Bazley's bounds for two particles on a 4-sphere, with van der Waals repulsion

Two spin-½ fermions on the surface of a 4-sphere in ℝ⁵ have H = −½(∇₁² + ∇₂²) + V, with V = 100/r⁶ along the chord r, for unit radius. E is the lowest level of symmetry ³Pᵉ, whose states are functions of r times x₁y₂ − x₂y₁.

Bounds are rounded outwards (lower ones down, upper ones up). Gaps come from the printed numbers.

Write the state as f(r) times the free state with orbital momenta 1 and 1. On f, H = 4 + K + V, and means ⟨…⟩ have the weight r⁵(4 − r²)² on [0, 2]. Here Krᵏ = ¼k(k + 10) rᵏ − k(k + 4) rᵏ⁻², so Kr² = −12 + 6r². ⟨Krᵏ⟩ = 0 gives ⟨r²⟩ = 2, ⟨r⁴⟩ = 32/7, ⟨r⁶⟩ = 80/7, ⟨r⁸⟩ = 640/21 and ⟨r¹⁰⟩ = 256/3.

K has eigenfunctions f₀ = 1 and f₁ = 1 − (1/2)r², at 0 and 6, and ⟨f₁²⟩ = ⟨1 − r² + (1/4)r⁴⟩ = 1 − 2 + 8/7 = 1/7. If P projects on the first n, Schwarz's inequality gives Bazley's V ≥ P(PV⁻¹P)⁻¹P. K plus this smaller operator is an n × n matrix with all other levels untouched, so its levels are lower bounds. V⁻¹ = r⁶/100 needs
⟨f₀|r⁶|f₀⟩ = ⟨r⁶⟩ = 80/7
⟨f₀|r⁶|f₁⟩ = ⟨r⁶ − (1/2)r⁸⟩ = 80/7 − 320/21 = −80/21
⟨f₁|r⁶|f₁⟩ = ⟨r⁶ − r⁸ + (1/4)r¹⁰⟩ = 80/7 − 640/21 + 64/3 = 16/7.
Normalized, V⁻¹ ≈ [[0.1143, −0.1008], [−0.1008, 0.1600]], which is inverted before rounding.
n = 1 gives the level 100/(80/7) ≈ 8.750, but f₁ stays at 6, so only E − 4 ≥ 6.
For n = 2, inverting and adding K gives [[19.6875, 12.4020], [12.4020, 20.0625]], with lowest eigenvalue 19.875 − √(0.1875² + 12.4020²) ≈ 7.472 < 14, so E − 4 ≥ 7.471.

Against the weight's r⁵, ⟨r⁻⁶⟩ diverges, so first-order theory gives no upper bound. Here are the bounds on E − 4, with gaps relative to V's shift of this level, about 7.88.
n | lower | below the final upper bound
1 | 6.000 | 24%
2 | 7.471 | 5.2%
4 | 7.8733 | 0.058%
8 | 7.877851 | 0.00071%
16 | 7.877906996 | 8.9×10⁻⁷%
32 | 7.877907014 | 6.6×10⁻⁷%
Inner projections and Rayleigh–Ritz on 16 powers of r, odd ones included and the trial ones starting at r (0.10 s), give 7.877907002 ≤ E − 4 ≤ 7.877907066. Altogether 11.877907014 ≤ E ≤ 11.877907066.